Bounding an observable with 2-RDM conditions: 5 electrons in 6 orbitals of the radical B1=[C]N=CC1

The radical C₃H₃BN (SMILES B1=[C]N=CC1, with its heavy atoms numbered from the left). Its heavy atoms lie in the xy plane. Bond lengths in Å: B–C2 1.41; N–C4 1.29. We keep 5 electrons in 6 atom-centred combinations of ROHF/6-31G orbitals of the doublet, and freeze the other 28. They are 1 = pz(N), 2 = pz(C4), 3 = pz(B), 4 = pz(C2), 5 = sp(C2), 6 = p(B).

H = Σ h_pq E_pq + ½ Σ (pq|rs)(E_pq E_rs − δ_qr E_ps), where E_pq = a_p†a_q + b_p†b_q, and a and b annihilate up and down electrons. Our bounds are for this finite model, defined by these rounded integrals, with h_pq = h_qp, (pq|rs) = (qp|rs) = (rs|pq) and all others zero. All energies are in millihartree.
h11 = −1742, h22 = −1368, h33 = −1257, h44 = −1737, h55 = −1757, h66 = −1239, h12 = −152, h13 = −26, h14 = −126, h23 = −4, h24 = −5, h34 = −132, h56 = −60
(11|11) = 740, (11|22) = 347, (11|33) = 227, (11|44) = 337, (11|55) = 325, (11|66) = 239, (22|22) = 609, (22|33) = 214, (22|44) = 213, (22|55) = 208, (22|66) = 215, (33|33) = 499, (33|44) = 305, (33|55) = 275, (33|66) = 449, (44|44) = 634, (44|55) = 537, (44|66) = 294, (55|55) = 601, (55|66) = 275, (66|66) = 515
(12|12) = 5, (14|14) = 4, (15|15) = 5, (16|16) = 2, (25|25) = 1, (26|26) = 1, (34|34) = 5, (35|35) = 5, (36|36) = 27, (45|45) = 51, (46|46) = 1, (56|56) = 8
(11|12) = −15, (11|13) = 4, (11|14) = −10, (11|23) = 3, (11|24) = 4, (11|34) = −1, (11|56) = 20, (22|12) = −9, (22|13) = 2, (22|14) = −2, (22|23) = 3, (22|24) = 5, (22|56) = 14, (33|13) = 1, (33|14) = −1, (33|23) = −1, (33|24) = 1, (33|34) = −4, (33|56) = 5, (44|12) = −3, (44|13) = 3, (44|14) = −7, (44|23) = 1, (44|24) = 2, (44|34) = −10, (44|56) = −2, (55|12) = −4, (55|13) = 2, (55|14) = −9, (55|23) = 1, (55|24) = 1, (55|34) = −13, (55|56) = −10, (66|12) = −1, (66|13) = 1, (66|14) = −1, (66|23) = −1, (66|24) = 2, (66|34) = −6, (66|56) = 1
(12|14) = 1, (12|34) = 1, (13|56) = 1, (14|34) = 1, (14|56) = 1, (15|16) = 1, (15|35) = 1, (15|45) = −4, (34|56) = 1, (35|36) = −1, (35|45) = −5, (35|46) = 1, (36|45) = 1, (36|46) = −1, (45|46) = −1

We want two-sided bounds on A = E32, the bond order between pz(C4) and pz(B), in the lowest doublet. Which conditions matter for it? The variational 2-RDM (two-electron reduced density matrix) lower bound, or bootstrap, is a semidefinite program. Its unknowns are the one- and two-body moments (expectation values), and it minimizes ⟨H⟩ under conditions that the true state meets. The moments that it finds, the minimizer, need not be those of any state. They can be taken real, and averaged over spin rotations and the changes of orbitals' signs that leave H unchanged. For an open shell, averaging over rotations makes the program smaller but the bound weaker. We start with the sum rules ⟨N⟩ = 5, ⟨E_pq N⟩ = 5⟨E_pq⟩ and ⟨S²⟩ = ¾, and with ⟨O†O⟩ ≥ 0 for every O that removes two electrons (the P condition), adds two (Q) or moves one (G). To bound A, we minimize ⟨A⟩ or ⟨−A⟩ instead, with the ceiling ⟨H⟩ ≤ −5371.14, which is just above the energy of the trial state. At each step we try further conditions, going on to larger ones, up to a limit, if none gains much. We shortlist them by their results, and from that list keep the cheapest that narrows the range at least nine tenths as much as the best. Tables also give the gain in the energy bound.

For orbital 1, say, α1 = a1†a1, β1 = b1†b1, α1′ = 1 − α1, n1 = E11, m1 = 2 − n1, q1 = n1 − 1, S1 is its spin, and s1 and d1 project on single and double occupation. A configuration lists the number of electrons in each orbital. We compare with a trial state, here the lowest doublet eigenvector, at −5371.146. Its main configurations, with their weights rounded down, are 111110 43.0%, 110210 13.5%, 201110 10.0%, 021110 7.0%, 112010 5.9%, 020210 3.3%. Numbers are computed in floating point unless they are called proved. Proved bounds are rounded outwards. Unproved energies and gains can be off by 1 in their last digit, as we round them so that they add up. Working uses the printed numbers, an expectation value given without working uses the unrounded moments, and a 0 may be a small number rounded.

The trial state has ⟨A⟩ = −0.2991. Adding λA to H, made Hermitian, would change its energy by λ⟨A⟩ − ½χλ² to second order, with χ = 1.22 per hartree. So actual states with a small extra energy g can shift ⟨A⟩ by about √(2χg). P, Q and G bound the energy by −5378.474, which is g = 7.334 below the ceiling, and that suggests a range of ±0.1338. Diagonalizing H + λA for all λ shows that actual doublet states within that g shift it by −0.1321 and +0.1352 at most.

Step 1. The range is −0.4342 to −0.1607, a width of 0.2735. We always look at the end that is further from the trial state's value. Here that is the upper end, the minimizer of ⟨−A⟩. We show a few of the moments, rounded, in units of 10⁻⁴. We mostly pick ones that differ a lot from the trial state's, or that A or a test below depends on.
moment | meaning | trial state | minimizer
q5 | excess electrons in sp(C2) | −57 | 180
s5 | sp(C2) singly occupied | 9942 | 9661
S4·S5 | spin correlation of pz(C2) and sp(C2) | 707 | 1152
E32 | an electron from pz(C4) to pz(B) | −2991 | −1607
E41 | an electron from pz(N) to pz(C2) | 3465 | 2758
E65 | an electron from sp(C2) to p(B) | 701 | 1024
E32E43 | electrons from pz(C4) to pz(B) and from pz(B) to pz(C2) | −2626 | −1619
Against the trial state, the minimizer changes the terms of H that move no electrons by −24.67. Among the others, it saves most on moving an electron from sp(C2) to p(B) (−2.83).

In the first two steps we search separately for broken equations ⟨[H, E_pq]⟩ = 0, and may reserve a numbered test for one of them, even if other kinds of test promise more. To find the other numbered tests, we scan thousands of simple inequalities at the minimizer, and pick a few that it breaks, favouring short ones with a large estimated gain.

(1) An eigenstate's energy doesn't change to first order when pz(B) is rotated into pz(N), so ⟨[H, E13]⟩ = 0. We write out the commutator's largest terms, with the moments as plain numbers, and add the others last.
⟨[H, E13]⟩ = ⟨−148 E43 + 150 E41 − 183 E32 + 243 E31 − 272 E31n3 + 133 E31q2 − 9 E13E41 + …⟩ = −148(0.8177) + 150(0.2758) − 183(−0.1607) + 243(0.0846) − 272(0.0447) + 133(0.036) − 9(−0.4174) + (−8.86) ≈ −42.16, which is impossible.

Erdahl's T1 condition is ⟨O†O + OO†⟩ ≥ 0 for any sum O of products of three annihilators. The three-body terms cancel.
(2) This tests the amplitude for moving an electron from pz(C4) to pz(C2) with the T1 operators u = a1a2a3 and v = a1a3a4, writing (u,v) for ⟨u†v + vu†⟩.
(u,u) = ⟨α1α2α3 + α1′α2′α3′⟩ = ⟨¼ + ¼ q1q2 + ¼ q1q3 + ¼ q2q3 + ⅓ S1·S2 + ⅓ S1·S3 + ⅓ S2·S3⟩ = 2500 + ¼(−2490) + ¼(34) + ¼(−268) + ⅓(−4947) + ⅓(415) + ⅓(−782) ≈ 48
(v,v) = ⟨α1α3α4 + α1′α3′α4′⟩ = ⟨¼ + ¼ q1q3 + ¼ q1q4 + ¼ q3q4 + ⅓ S1·S3 + ⅓ S1·S4 + ⅓ S3·S4⟩ = 2500 + ¼(34) + ¼(−578) + ¼(−2620) + ⅓(415) + ⅓(−788) + ⅓(−4655) = 33
(u,v) = ⟨a4†a2 − a4†a2α1 − a4†a2α3⟩ = ⟨⅙ E42 − ⅙ E42q1 − ⅙ E42q3 + ⅙ E12E41 + ⅙ E32E43⟩ = ⅙(−941) − ⅙(−1045) − ⅙(537) + ⅙(2703) + ⅙(−1619) = 108.5
For O = u − v, (O,O) = 48 + 33 − 2(108.5) = −136, which is impossible. The trial state gives 28.1.

(3) X = q5 + n6, the electrons in sp(C2) and p(B) less 1, takes integer values, so X² ≥ X.
⟨X⟩ = ⟨q5 + n6⟩ = 180 + 261 = 441
⟨X²⟩ = ⟨1 + n6 − s5 + 2 d6 + 2 q5n6⟩ = 10000 + 261 − 9661 + 2(3) + 2(−175) = 256
⟨½X(X − 1)⟩ = ½(256) − ½(441) = −92.5, which is impossible. The trial state gives 2.

T2 is like T1, but for products of a creator followed by two annihilators. Braces limit O to some orbitals. Three sets in braces give the orbitals for each of O's three factors. Doublet or quartet limits O to that spin. We can ask that a few orbitals have a positive reduced density matrix, with only the electron numbers and spins that the other orbitals can complete. Its higher moments are new unknowns, shared with any other condition on those orbitals. A triangle inequality says that the probabilities of an occupation pattern on three spin orbitals and of its opposite have a nonnegative sum. The Brillouin conditions are ⟨[H, E_pq]⟩ = 0, which holds in any eigenstate.
A condition's cost is its number of Lagrange multipliers: one for an equation or inequality, and r(r + 1)/2 for each spin block with r rows, which makes 2034 for P, Q and G.
To search for good orbitals for a type of condition, we estimate the gains of many choices for the end that we look at, solve with up to three of the most promising, and list the best for that end. Other candidates may just take the orbitals of a numbered test. In all we solve with 18 conditions, and list 10.
condition | cost | energy gain | least ⟨A⟩ | greatest ⟨A⟩ | width
(1) alone | 1 | 0.000 | −0.3778 | −0.2044 | 0.1734
(2) with any coefficients | 3 | 0.113 | −0.4338 | −0.1651 | 0.2687
(3) for every choice of orbitals | 15 | 0.193 | −0.4333 | −0.1640 | 0.2693
Brillouin conditions | 15 | 0.000 | −0.3629 | −0.2132 | 0.1497
T1 on {4,5,6} | 37 | 0.184 | −0.4335 | −0.1640 | 0.2695
density matrix of {1,2,4} | 104 | 1.391 | −0.4165 | −0.1685 | 0.2480
T1 on {1,2,3,4} | 220 | 2.439 | −0.4087 | −0.1879 | 0.2208
doublet T2 on {1,3,4}†{5}{1,2,3,4} | 300 | 1.081 | −0.4255 | −0.1736 | 0.2519
quartet T2 on {1,2,3,4} | 300 | 1.950 | −0.4141 | −0.1819 | 0.2322
all triangle inequalities | 440 | 0.135 | −0.4331 | −0.1611 | 0.2720
The Brillouin conditions close 0% of the energy gap, but 45% of the range. We keep the Brillouin conditions.

Step 2. We look at the upper end, the minimizer of ⟨−A⟩.
moment | meaning | trial state | minimizer
S1·S4 | spin correlation of pz(N) and pz(C2) | −779 | −1029
S4·S5 | spin correlation of pz(C2) and sp(C2) | 707 | 1208
E32 | an electron from pz(C4) to pz(B) | −2991 | −2132
E41 | an electron from pz(N) to pz(C2) | 3465 | 3687
E42 | an electron from pz(C4) to pz(C2) | −1155 | −871

(4) This tests the amplitude for moving an electron from pz(C4) to pz(C2) with the T2 operators u = b2†a1a2, v = b2†a1a4 and w = b2†a3a4.
(u,u) = ⟨α1α2β2′ + α1′α2′β2⟩ = ⟨½ s2 + ⅔ S1·S2⟩ = 588
(v,v) = ⟨α1β2′α4 + α1′β2α4′⟩ = ⟨¼ − ¼ q1q2 + ¼ q1q4 − ¼ q2q4 + ⅓ S1·S2 + ⅓ S1·S4 + ⅓ S2·S4⟩ = 1030
(w,w) = ⟨β2′α3α4 + β2α3′α4′⟩ = ⟨¼ − ¼ q2q3 − ¼ q2q4 + ¼ q3q4 + ⅓ S2·S3 + ⅓ S2·S4 + ⅓ S3·S4⟩ = 354
(u,v) = ⟨a4†a2α1 − a4†a2β2⟩ = ⟨−⅓ E42 + ½ E42m2 + ⅙ E42q1 − ⅙ E12E41⟩ = −765
(u,w) = ⟨a3†a4†a2a1⟩ = ⟨⅙ E31E42 − ⅙ E41E32⟩ = 149
(v,w) = ⟨−a3†a1β2 + a3†a1α4⟩ = ⟨−⅙ E31 − ⅓ E31q2 + ⅙ E31q4 − ⅙ E21E32 − ⅙ E41E34⟩ = −413
For O = 3u + 3v + 2w, (O,O) = 9(588) + 9(1030) + 4(354) + 18(−765) + 12(149) + 12(−413) = −960, which is impossible. The trial state gives 983.

(5) An odd number of electrons in pz(N), pz(C4) and pz(C2) leaves a net spin. With Y = q1 + q2 + q4 and T = S1 + S2 + S4, Y + 2Tz is odd, so its square is at least 1, and averaging over rotations gives 3Y² + 4T² ≥ 3.
⟨Y²⟩ = ⟨3 − s1 − s2 − s4 + 2 q1q2 + 2 q1q4 + 2 q2q4⟩ = 30000 − 6965 − 7503 − 6922 + 2(−2174) + 2(−849) + 2(58) = 2680
⟨T²⟩ = ⟨¾ s1 + ¾ s2 + ¾ s4 + 2 S1·S2 + 2 S1·S4 + 2 S2·S4⟩ = ¾(6965) + ¾(7503) + ¾(6922) + 2(−4745) + 2(−1029) + 2(413) = 5320.5
⟨3Y² + 4T² − 3⟩ = 3(2680) + 4(5320.5) − 30000 = −678, which is impossible. The trial state gives 21.6.

We solve with 12 conditions, and list 9.
condition | cost | energy gain | least ⟨A⟩ | greatest ⟨A⟩ | width
(5) alone | 1 | 0.138 | −0.3628 | −0.2142 | 0.1486
(4) alone | 1 | 0.135 | −0.3629 | −0.2151 | 0.1478
(5) for every choice of orbitals | 20 | 0.138 | −0.3624 | −0.2142 | 0.1482
T2 on {2}†{1,3}{2,4} | 46 | 0.278 | −0.3625 | −0.2159 | 0.1466
T1 on {1,2}{1,4}{2,3} | 88 | 1.276 | −0.3606 | −0.2294 | 0.1312
quartet T1 | 210 | 0.650 | −0.3619 | −0.2282 | 0.1337
density matrices of {1,2,4}, {1,2,5} and {1,3,4} | 312 | 1.837 | −0.3516 | −0.2198 | 0.1318
all triangle inequalities | 440 | 0.138 | −0.3624 | −0.2143 | 0.1481
T2 on {1,2,3,4}†{1,2}{1,4} | 484 | 1.262 | −0.3569 | −0.2203 | 0.1366
We keep T1 on {1,2}{1,4}{2,3}.

Step 3. We look at the upper end, the minimizer of ⟨−A⟩.
moment | meaning | trial state | minimizer
s5 | sp(C2) singly occupied | 9942 | 9552
S4·S5 | spin correlation of pz(C2) and sp(C2) | 707 | 1167
E32 | an electron from pz(C4) to pz(B) | −2991 | −2294
E41 | an electron from pz(N) to pz(C2) | 3465 | 3628
E43n4 | an electron from pz(B) to pz(C2), times electrons in pz(C2) | 4823 | 4298

(6) This tests the amplitude for moving an electron from pz(B) to pz(C2) with the T1 operators u = a3b3a4, v = a3a4b4 and w = a1a4b4.
(u,u) = ⟨α3β3α4 + α3′β3′α4′⟩ = ⟨½ − ½ s3 + ½ q3q4⟩ = 287
(v,v) = ⟨α3α4β4 + α3′α4′β4′⟩ = ⟨½ − ½ s4 + ½ q3q4⟩ = 455
(w,w) = ⟨α1α4β4 + α1′α4′β4′⟩ = ⟨½ − ½ s4 + ½ q1q4⟩ = 1192
(u,v) = ⟨b4†b3 − b4†b3α3 − b4†b3α4⟩ = ⟨−½ E43n4 + ½ E43m3⟩ = 341
(u,w) = ⟨−a1†b4†b3a3⟩ = ⟨−½ E13E43⟩ = −136
(v,w) = ⟨−a3†a1 + a3†a1α4 + a3†a1β4⟩ = ⟨½ E31q4⟩ = −551
For O = 3u − 3v − w, (O,O) = 9(287) + 9(455) + 1192 − 18(341) − 6(−136) + 6(−551) = −758, which is impossible. The trial state gives 747.

T2′ extends T2 by letting each of its two squares add its own single annihilators, on any of the same orbitals, to O. The stability condition is ⟨[O†, [H, O]]⟩ ≥ 0 for every combination O of the E_pq, which keeps N and S and so can't lower the energy.
We solve with 18 conditions, and list 10. From a long list like this one we also drop some at random, but never the best of all for that end.
condition | cost | energy gain | least ⟨A⟩ | greatest ⟨A⟩ | width
(6) with any coefficients | 6 | 0.042 | −0.3598 | −0.2298 | 0.1300
T1 on {2,3,4} | 37 | 0.054 | −0.3601 | −0.2308 | 0.1293
density matrix of {1,3,4} | 104 | 0.592 | −0.3550 | −0.2307 | 0.1243
density matrix of {1,2,3} | 104 | 1.153 | −0.3484 | −0.2326 | 0.1158
T2 on {5,6}†{1,3}{2,4} | 172 | 0.704 | −0.3523 | −0.2302 | 0.1221
density matrices of {1,2,3}, {1,2,4}, {1,2,5} and {1,3,4} | 416 | 1.923 | −0.3409 | −0.2350 | 0.1059
stability condition | 666 | 0.000 | −0.3606 | −0.2294 | 0.1312
density matrix of {1,3,4,5} | 846 | 4.079 | −0.3361 | −0.2632 | 0.0729
T1 on {1,2,3,4,5} | 875 | 3.287 | −0.3371 | −0.2513 | 0.0858
T2′ on {1,2,4}†{1,3,4}{1,2,3,4} | 1602 | 1.531 | −0.3469 | −0.2371 | 0.1098
We keep the density matrix of {1,3,4,5}.

Step 4. We look at the lower end, the minimizer of ⟨A⟩.
moment | meaning | trial state | minimizer
S2·S5 | spin correlation of pz(C4) and sp(C2) | 74 | −97
S3·S5 | spin correlation of pz(B) and sp(C2) | −864 | −606
S5·S6 | spin correlation of sp(C2) and p(B) | 0 | −52
E32 | an electron from pz(C4) to pz(B) | −2991 | −3361
E41 | an electron from pz(N) to pz(C2) | 3465 | 3617

(7) This tests the amplitude for moving an electron from sp(C2) to p(B) with the T2 operators u = b6†a5a6 and v = b5†a5a6.
(u,u) = ⟨α5α6β6′ + α5′α6′β6⟩ = ⟨½ n6 − d6 + ⅔ S5·S6⟩ = ½(145) − 13 + ⅔(−52) ≈ 24.8
(v,v) = ⟨α5β5′α6 + α5′β5α6′⟩ = ⟨½ s5 + ⅔ S5·S6⟩ = ½(9914) + ⅔(−52) ≈ 4922
(u,v) = ⟨b6†b5 − b6†b5α5 − b6†b5α6⟩ = ⟨−½ E65n6 + ½ E65m5⟩ = −½(5) + ½(812) = 403.5
For O = 12u − v, (O,O) = 144(24.8) + 4922 − 24(403.5) ≈ −1191, which is impossible. The trial state gives 711.

We solve with 10 conditions, and list 7.
condition | cost | energy gain | least ⟨A⟩ | greatest ⟨A⟩ | width
density matrix of {5,6} | 15 | 0.016 | −0.3360 | −0.2633 | 0.0727
T2 on {5,6} | 39 | 0.015 | −0.3360 | −0.2632 | 0.0728
quartet T2 on {1,2,3,4} | 300 | 0.602 | −0.3286 | −0.2667 | 0.0619
stability condition | 666 | 0.000 | −0.3361 | −0.2632 | 0.0729
T2 on {1,2,3,4}†{1,2,4}{1,2,4} | 744 | 0.616 | −0.3280 | −0.2663 | 0.0617
density matrix of {1,2,3,4} | 846 | 1.587 | −0.3145 | −0.2826 | 0.0319
T2′ on {1,2,3,4}†{1,2,4}{1,2,4} | 1068 | 0.922 | −0.3231 | −0.2695 | 0.0536
We keep the density matrix of {1,2,3,4}.

For comparison, we add whole conditions to P, Q and G in place of ours.
condition | cost | energy gap | width | width with the Brillouin conditions too
all of T1 | 2695 | 2.265 | 0.1503 | 0.0756
all of T2′ | 30201 | 0.193 | 0.0441 | 0.0215

For the member of the multiplet with Sz = S, which S₊ annihilates, instead of the average over rotations, P, Q and G alone would cost 5772 and leave an energy gap of 3.595.

For the conditions that we kept, the Lagrange multipliers write A and −A as constants plus terms with nonnegative expectation values (sum-of-squares certificates, too long to print). Rounding them and the trial state, checking in exact arithmetic and rounding the result outwards proves −0.3145 ≤ ⟨A⟩ ≤ −0.2825.